Closing an energy window from both sides: 5 electrons in 6 orbitals of BeGa at 2.60 Å

BeGa, with its nuclei 2.60 Å apart along z. We keep 5 electrons in 6 atom-centred combinations of ROHF/def2-SVP orbitals of the doublet, and freeze the other 30. They are 1 = s(Ga), 2 = s(Be), 3 = p(Ga→Be), 4 = px(Be), 5 = px(Ga), 6 = py(Be).

H = Σ h_pq E_pq + ½ Σ (pq|rs)(E_pq E_rs − δ_qr E_ps), where E_pq = a_p†a_q + b_p†b_q, and a and b annihilate up and down electrons. Our bounds are for this finite model, defined by these rounded integrals, with h_pq = h_qp, (pq|rs) = (qp|rs) = (rs|pq) and all others zero. All energies are in millihartree.
h11 = −1470, h22 = −1211, h33 = −1172, h44 = −1065, h55 = −1122, h66 = −1068, h12 = −59, h13 = −144, h23 = −103, h45 = −30
(11|11) = 361, (11|22) = 193, (11|33) = 334, (11|44) = 181, (11|55) = 308, (11|66) = 180, (22|22) = 366, (22|33) = 203, (22|44) = 350, (22|55) = 182, (22|66) = 356, (33|33) = 340, (33|44) = 189, (33|55) = 283, (33|66) = 188, (44|44) = 362, (44|55) = 177, (44|66) = 328, (55|55) = 300, (55|66) = 171, (66|66) = 372
(12|12) = 5, (13|13) = 70, (14|14) = 2, (15|15) = 63, (16|16) = 1, (23|23) = 6, (24|24) = 76, (25|25) = 1, (26|26) = 78, (34|34) = 2, (35|35) = 20, (36|36) = 2, (45|45) = 3, (46|46) = 19
(11|12) = 10, (11|13) = 9, (11|23) = −17, (11|45) = −5, (22|12) = −7, (22|13) = 40, (22|23) = 17, (22|45) = −7, (33|12) = 13, (33|13) = 22, (33|23) = −13, (33|45) = −2, (44|12) = −9, (44|13) = 37, (44|23) = 16, (44|45) = −7, (55|12) = 7, (55|13) = 18, (55|23) = −10, (55|45) = −2, (66|12) = −9, (66|13) = 37, (66|23) = 16, (66|45) = −7
(12|13) = −6, (12|23) = −2, (12|45) = 1, (13|23) = 12, (13|45) = 5, (14|15) = −3, (14|24) = −4, (14|25) = 1, (14|35) = 2, (15|24) = 13, (15|25) = 1, (15|34) = 7, (15|35) = 10, (16|26) = −4, (23|45) = 2, (24|25) = −2, (24|34) = 7, (24|35) = 8, (25|34) = 1, (25|35) = −1, (26|36) = 6, (34|35) = 2, (46|56) = −1

We want a narrow window on the energy E of the lowest doublet. Is the lower bound or the trial state more at fault? The variational 2-RDM (two-electron reduced density matrix) lower bound, or bootstrap, is a semidefinite program. Its unknowns are the one- and two-body moments (expectation values), and it minimizes ⟨H⟩ under conditions that the true state meets. The moments that it finds, the minimizer, need not be those of any state. They can be taken real, and averaged over spin rotations and the changes of orbitals' signs that leave H unchanged. For an open shell, averaging over rotations makes the program smaller but the bound weaker. We start with the sum rules ⟨N⟩ = 5, ⟨E_pq N⟩ = 5⟨E_pq⟩ and ⟨S²⟩ = ¾, and with ⟨O†O⟩ ≥ 0 for every O that removes two electrons (the P condition), adds two (Q) or moves one (G). At each step we try further conditions, going on to larger ones, up to a limit, if none gains much. We shortlist them by their results, and from that list keep the cheapest that gains at least half as much as the best. We then try some larger trial states, and take the smallest that would gain more than that condition did. As if full CI were out of reach, we allow at most 178 coefficients.

For orbital 1, say, n1 = E11, m1 = 2 − n1, q1 = n1 − 1, S1 is its spin, and z1, s1 and d1 project on zero, single and double occupation. A configuration lists the number of electrons in each orbital. The upper bound comes from a cheap configuration-interaction (CI) trial state, here CI with a fixed number of electrons in each group of orbitals (2 in {1}, 2 in {2,3}, 1 in {4,5}, 0 in {6}), at −4228.892. Its main configurations, with their weights rounded down, are 220010 44.2%, 211010 23.0%, 211100 17.6%, 220100 10.7%, 202100 2.6%, 202010 1.6%. We pair the orbitals whose charges are most anticorrelated in the minimizer, and later add configurations in order of their gains in perturbation theory. Numbers are computed in floating point unless they are called proved. Proved bounds are rounded outwards. Unproved energies and gains can be off by 1 in their last digit, as we round them so that they add up. Working uses the printed numbers, an expectation value given without working uses the unrounded moments, and a 0 may be a small number rounded.

Step 1. P, Q and G give −4267.711, which leaves a gap of 38.819. We show a few of the moments, rounded, in units of 10⁻⁴. We mostly pick ones that differ a lot from the trial state's, or that a test below depends on.
moment | meaning | trial state | minimizer
d6 | py(Be) doubly occupied | 0 | 367
m1 | holes in s(Ga) | 0 | 490
n6 | electrons in py(Be) | 0 | 744
q2 | excess electrons in s(Be) | 5072 | 4751
q3 | excess electrons in p(Ga→Be) | −5072 | −5562
S2·S6 | spin correlation of s(Be) and py(Be) | 0 | 20
E62² | a pair from s(Be) to py(Be) | 0 | −2814
Against the trial state, the minimizer changes the terms of H that move no electrons by +6.02. Among the others, it saves most on moving a pair from s(Be) to py(Be) (−21.95), then a pair from s(Be) to px(Be) (−15.40), then a pair from s(Ga) to p(Ga→Be) (−12.89).

Erdahl's T1 condition is ⟨O†O + OO†⟩ ≥ 0 for any sum O of products of three annihilators. The three-body terms cancel. T2 is like T1, but for products of a creator followed by two annihilators. The negative eigenvalues of the whole T1 matrix, over spin orbitals, add up to −3466 in those units, with most weight on products of the orbitals 123 (22%), 135 (14%), 125 (7%) and 223 (6%). Those of T2 add up to −16115, led by 4†13 (5%), 4†23 (4%), 3†45 (2%) and 2†23 (2%).

To find the numbered tests, we scan thousands of simple inequalities at the minimizer, and pick a few that it breaks, favouring short ones with a large estimated gain.

(1) The spin of s(Be) can couple to py(Be) only while that holds one electron, and S2·S6 is −¾ in a singlet and ¼ in a triplet. So S2·S6 ≤ ¼ s6.
⟨¼ s6 − S2·S6⟩ = ¼(9) − 20 = −17.75, which is impossible. The trial state gives 0.

(2) An odd number of electrons in s(Ga), s(Be) and p(Ga→Be) leaves a net spin. With Y = m1 − q2 − q3 − 1 and T = S1 + S2 + S3, Y + 2Tz is odd, so its square is at least 1, and averaging over rotations gives 3Y² + 4T² ≥ 3.
⟨Y²⟩ = ⟨3 − m1 + 2 q2 + 2 q3 + 2 z1 − s2 − s3 − 2 m1q2 − 2 m1q3 + 2 q2q3⟩ = 30000 − 490 + 2(4751) + 2(−5562) + 2(222) − 3679 − 3754 − 2(247) − 2(224) + 2(−5411) = 9135
⟨T²⟩ = ⟨¾ s1 + ¾ s2 + ¾ s3 + 2 S1·S2 + 2 S1·S3 + 2 S2·S3⟩ = ¾(47) + ¾(3679) + ¾(3754) + 2(−25) + 2(−3) + 2(−2766) = 22
⟨3Y² + 4T² − 3⟩ = 3(9135) + 4(22) − 30000 = −2507, which is impossible. The trial state gives 237.

Braces limit O to some orbitals. Three sets in braces give the orbitals for each of O's three factors. Doublet or quartet limits O to that spin. We can ask that a few orbitals have a positive reduced density matrix, with only the electron numbers and spins that the other orbitals can complete. Its higher moments are new unknowns, shared with any other condition on those orbitals.
A condition's cost is its number of Lagrange multipliers: one for an equation or inequality, and r(r + 1)/2 for each spin block with r rows, which makes 2034 for P, Q and G. Its least eigenvalue is that of its matrix at the current minimizer, in the moments' units, with a row for each distinct product of operators. Its gain is the rise in the bound when we add it and solve again. A density matrix has a row for each allowed state. Higher moments are chosen to make the least eigenvalue as large as possible, even where kept conditions share them.
To search for good orbitals for a type of condition, we estimate the gains of many choices, solve with up to three of the most promising, and list the best. Other candidates may just take the orbitals of a numbered test. In all we solve with 10 conditions, and list 5.
condition | cost | least eigenvalue | gain
density matrix of {2,6} | 15 | −9.1 | 0.192
doublet T2 on {1}†{1,3}{4,5} | 36 | −66 | 0.316
T1 on {1,2,3} | 37 | −110 | 0.585
T1 on {5}{1,3}{1,2,3} | 42 | −132 | 2.255
density matrix of {1,2,3} | 104 | −7.5 | 2.248
We keep T1 on {5}{1,3}{1,2,3}, and the gap falls to 36.564.

We can also lower the upper bound. The trial state has 8 coefficients, one for each spin-adapted configuration, and we try some with more.
trial state | coefficients | fall in energy
the same CI with 200012, 200210 and 022010 added | 11 | 19.936
the same CI with 200012, 200210, 022010, 200102, 121100, 011120, 022100 and 020120 added | 18 | 24.722
multireference CISD (up to two electrons moved from 220010 or 211010) | 142 | 24.645
multireference CISD (up to two electrons moved from 220010, 211010 or 211100) | 166 | 27.474
We move to the same CI with 200012, 200210 and 022010 added, at −4248.828, and the gap falls to 16.628.

Step 2.
moment | meaning | trial state | minimizer
d6 | py(Be) doubly occupied | 214 | 349
n4 | electrons in px(Be) | 2280 | 3314
q2 | excess electrons in s(Be) | 5307 | 4761
s5 | px(Ga) singly occupied | 8101 | 7218
E51² | a pair from s(Ga) to px(Ga) | 0 | −941

The negative eigenvalues of T1 add up to −2515, led by 123 (21%), 155 (7%), 455 (6%) and 135 (6%). Those of T2 add up to −12523, led by 4†13 (4%), 4†23 (3%), 3†45 (3%) and 4†24 (3%).

(3) W = S3·S6 − 2 S4·S6 vanishes unless py(Be) has an unpaired electron. If only orbital 3 has one too, W ≥ −¾, and if only 4 has, W ≥ −½. If both have, W is −¼ in the quartet and ¼ ± ½√7 in the doublets. So, rounding down, W ≥ −(9/8) s6.
⟨(9/8) s6 + S3·S6 − 2 S4·S6⟩ = (9/8)(4) + (−16) − 2(29) = −69.5, which is impossible. The trial state gives 0.

(4) An odd number of electrons in s(Ga), s(Be) and p(Ga→Be) leaves a net spin. With Y = m1 − q2 − q3 − 1 and T = S1 + S2 + S3 + 2 S6, Y + 2Tz is odd, so 3Y² + 4T² ≥ 3.
⟨Y²⟩ = ⟨3 − m1 + 2 q2 + 2 q3 + 2 z1 − s2 − s3 − 2 m1q2 − 2 m1q3 + 2 q2q3⟩ = 30000 − 456 + 2(4761) + 2(−5595) + 2(194) − 3631 − 3689 − 2(152) − 2(217) + 2(−5404) = 9398
⟨T²⟩ = ⟨¾ s1 + ¾ s2 + ¾ s3 + 3 s6 + 2 S1·S2 + 2 S1·S3 + 4 S1·S6 + 2 S2·S3 + 4 S2·S6 + 4 S3·S6⟩ = ¾(69) + ¾(3631) + ¾(3689) + 3(4) + 2(−36) + 2(1) + 4(−1) + 2(−2702) + 4(12) + 4(−16) ≈ 60
⟨3Y² + 4T² − 3⟩ = 3(9398) + 4(60) − 30000 = −1566, which is impossible. The trial state gives 106.

We solve with 11 conditions, and list 6.
condition | cost | least eigenvalue | gain
(4) alone | 1 | – | 0.244
(3) alone | 1 | – | 0.091
density matrix of {1,2,3} | 104 | −5.5 | 2.181
T1 on {1,2,3,5} | 220 | −128 | 1.779
quartet T2 on {1,2,3,4} | 300 | −60 | 0.752
doublet T2 on {1,2,3}†{4,5}{1,4,5} | 300 | −146 | 0.839
We keep the density matrix of {1,2,3}, and the gap falls to 14.447.

trial state | coefficients | fall in energy
the same CI with 200102, 121100, 022100, 110210, 011120, 020120, 110012 and 101210 added | 24 | 6.131
CI with at most one singly occupied orbital | 60 | −102.709
multireference CISD (up to two electrons moved from 220010 or 211010) | 142 | 4.709
CISDT (up to three electrons moved from 220010) | 172 | 7.529
We move to the same CI with 200102, 121100, 022100, 110210, 011120, 020120, 110012 and 101210 added, at −4254.959, and the gap falls to 8.316.

Step 3.
moment | meaning | trial state | minimizer
d6 | py(Be) doubly occupied | 269 | 351
S3·S4 | spin correlation of p(Ga→Be) and px(Be) | −147 | −336
S4·S5 | spin correlation of px(Be) and px(Ga) | 0 | −172
S5·S6 | spin correlation of px(Ga) and py(Be) | 0 | 57
E31 | an electron from s(Ga) to p(Ga→Be) | −91 | 142
Against the trial state, the minimizer changes the terms of H that move no electrons by +4.05. Among the others, it saves most on moving an electron from s(Ga) to p(Ga→Be) (−3.49), then a pair from s(Ga) to px(Ga) (−3.02), then a pair from s(Be) to py(Be) (−2.28).

The negative eigenvalues of T1 add up to −1799, led by 135 (8%), 155 (8%), 145 (7%) and 246 (7%). Those of T2 add up to −8366, led by 2†25 (4%), 2†24 (3%), 4†24 (3%) and 4†13 (3%).

(5) The spin of px(Be) can couple to py(Be) only while that holds one electron. So S4·S6 ≤ ¼ s6.
⟨¼ s6 − S4·S6⟩ = ¼(3) − 30 = −29.25, which is impossible. The trial state gives 0.

(6) While py(Be) holds one electron, the other orbitals have spin 0 or 1, to make ½ in all. Then S6·S = ½(S² + S6² − (S − S6)²) is ¾ or −¼. So S6·S ≤ ¾ s6.
⟨S6·S⟩ = ⟨¾ s6 + S1·S6 + S2·S6 + S3·S6 + S4·S6 + S5·S6⟩ = ¾(3) + 1 + 6 + (−9) + 30 + 57 ≈ 87
⟨¾ s6 − S6·S⟩ = ¾(3) − 87 ≈ −85, which is impossible. The trial state gives 0.

We solve with 17 conditions, and list 9. From a long list like this one we also drop some at random, but never the best of all.
condition | cost | least eigenvalue | gain
(5) alone | 1 | – | 0.100
(6) alone | 1 | – | 0.056
(6) for every choice of orbitals | 6 | – | 0.056
density matrix of {4,6} | 15 | −14 | 0.100
T1 on {1,2,3,5} | 220 | −75 | 0.563
density matrices of {2,3,5}, {2,4,6} and {3,4,6} | 312 | −16 | 0.549
density matrices of {1,4,6}, {2,3,5}, {2,4,6} and {3,4,6} | 416 | −16 | 0.549
T2 on {1,2,3}†{4,5}{1,2,3} | 837 | −267 | 1.161
T1 on {1,2,3,4,5} | 875 | −109 | 1.677
We keep T2 on {1,2,3}†{4,5}{1,2,3}, and the gap falls to 7.155.

trial state | coefficients | fall in energy
the same CI with 101012, 002012, 121010, 110120, 112010, 002210, 002120 and 110102 added | 37 | 1.843
CISD (up to two electrons moved from 220010) | 87 | −8.916
multireference CISD (up to two electrons moved from 220010, 211010 or 211100) | 166 | 1.407
CISDT (up to three electrons moved from 220010) | 172 | 1.398
We move to the same CI with 101012, 002012, 121010, 110120, 112010, 002210, 002120 and 110102 added, at −4256.802, and the gap falls to 5.312.

Step 4.
moment | meaning | trial state | minimizer
d6 | py(Be) doubly occupied | 303 | 350
S4·S5 | spin correlation of px(Be) and px(Ga) | 0 | −97
S5·S6 | spin correlation of px(Ga) and py(Be) | 0 | 103
E45 | an electron from px(Ga) to px(Be) | 3964 | 4109
E51² | a pair from s(Ga) to px(Ga) | −464 | −783

The negative eigenvalues of T1 add up to −1160, led by 155 (14%), 135 (13%), 123 (9%) and 125 (7%). Those of T2 add up to −5482, led by 6†56 (5%), 4†24 (4%), 6†24 (4%) and 6†26 (3%).

(7) W = S4·S6 − 3 S5·S6 vanishes unless py(Be) has an unpaired electron. If only orbital 4 has one too, W ≥ −¾, and if only 5 has, W ≥ −¾. If both have, W is −½ in the quartet and ½ ± ½√13 in the doublets. So, rounding down, W ≥ −(11/8) s6.
⟨(11/8) s6 + S4·S6 − 3 S5·S6⟩ = (11/8)(21) + 9 − 3(103) ≈ −271, which is impossible. The trial state gives 0.

We solve with 8 conditions, and list 6.
condition | cost | least eigenvalue | gain
doublet T2 on {6}†{6}{1,2,5} | 21 | −127 | 0.191
density matrix of {4,5,6} | 104 | −12 | 0.120
(7) for every choice of orbitals | 120 | – | 0.124
T1 on {1,2,3,5} | 220 | −79 | 0.547
T1 on {1,3}{1,2,5}{2,3,4,5} | 480 | −91 | 1.055
T1 on {1,2,3,4,5} | 875 | −103 | 1.171
We keep T1 on {1,3}{1,2,5}{2,3,4,5}, and the gap falls to 4.257.

trial state | coefficients | fall in energy
the same CI with 101120, 200120 and 002102 added | 41 | 0.195
the same CI with 101120, 200120, 002102, 112100, 000122, 020210, 101102 and 020012 added | 48 | 0.300
The condition gained more, so the trial state stays.

Step 5.
moment | meaning | trial state | minimizer
d6 | py(Be) doubly occupied | 303 | 350
S2·S6 | spin correlation of s(Be) and py(Be) | 0 | 22
S4·S5 | spin correlation of px(Be) and px(Ga) | 0 | −82
S5·S6 | spin correlation of px(Ga) and py(Be) | 0 | 91
E51² | a pair from s(Ga) to px(Ga) | −464 | −694
Against the trial state, the minimizer changes the terms of H that move no electrons by +2.10. Among the others, it saves most on moving a pair from s(Ga) to px(Ga) (−1.45), then a pair from s(Be) to py(Be) (−1.23), then an electron from px(Ga) to px(Be) (−1.16).

The negative eigenvalues of T1 add up to −537, led by 223 (14%), 224 (10%), 226 (9%) and 126 (6%). Those of T2 add up to −4476, led by 6†56 (5%), 6†24 (5%), 4†24 (4%) and 6†26 (3%).

(8) W = S1·S6 − 3 S2·S6 vanishes unless py(Be) has an unpaired electron. If only orbital 1 has one too, W ≥ −¾, and if only 2 has, W ≥ −¾. If both have, W is −½ in the quartet and ½ ± ½√13 in the doublets. So, rounding down, W ≥ −(11/8) s6.
⟨(11/8) s6 + S1·S6 − 3 S2·S6⟩ = (11/8)(13) + 0 − 3(22) ≈ −48, which is impossible. The trial state gives 0.

T2′ extends T2 by letting each of its two squares add its own single annihilators, on any of the same orbitals, to O.
We solve with 16 conditions, and list 9.
condition | cost | least eigenvalue | gain
density matrix of {1,2,6} | 104 | −3.8 | 0.393
T1 on {2,3,4,6} | 220 | −22 | 0.080
quartet T2 on {2,3,4,5} | 300 | −33 | 0.118
density matrix of {2,3,4,5} | 846 | −3.5 | 1.248
T1 on {1,2,3,4,5} | 875 | −15 | 0.116
doublet T2 on {2,3,4,6}†{2,3,6}{4,5,6} | 2346 | −127 | 0.377
all of T1 | 2695 | −74 | 1.005
quartet T2 | 4095 | −52 | 0.668
T2′ on {2,3,4,5,6}†{2,4,5,6}{2,4,5,6} | 4560 | −175 | 0.868
The last addition has cut the gain of T1 on {1,2,3,4,5} from 1.171 to 0.116. We keep the density matrix of {2,3,4,5}, and the gap falls to 3.009.

trial state | coefficients | fall in energy
the same CI with 101120, 200120 and 002102 added | 41 | 0.195
the same CI with 101120, 200120, 002102, 112100, 000122, 020210, 101102 and 020012 added | 48 | 0.300
The condition gained more, so the trial state stays.

We stop here, at our limit of five steps.

These five additions cost 2309. Leaving out each addition in turn would lose 0.000, 0.708, 0.317, 0.626 and 1.248. So T1 on {5}{1,3}{1,2,3} could now be dropped. For comparison, with the last trial state, P, Q and G would leave 4.237 with all of T1 at a cost of 2695, or 0.813 with all of T2′ at a cost of 30201.

For the member of the multiplet with Sz = S, which S₊ annihilates, instead of the average over rotations, P, Q and G alone would cost 5772 and leave an energy gap of 4.910.

For the conditions that we kept, the Lagrange multipliers write H as a constant plus terms with nonnegative expectation values (a sum-of-squares certificate, too long to print). Rounding them and the trial state, checking in exact arithmetic and rounding the result outwards proves −4259.812 ≤ E ≤ −4256.801.
Evaluating the certificate in the trial state shows where the remaining gap is, rounded so as to add up: 0.252 in P, 0.400 in Q, 1.141 in G, 0.279 in the density matrix of {1,2,3}, 0.303 in T2 on {1,2,3}†{4,5}{1,2,3}, 0.357 in T1 on {1,3}{1,2,5}{2,3,4,5} and 0.277 in the density matrix of {2,3,4,5}. The other condition has under 0.001. Full CI, which is affordable here, gives −4257.113, so 0.311 of the gap is the trial state's own error.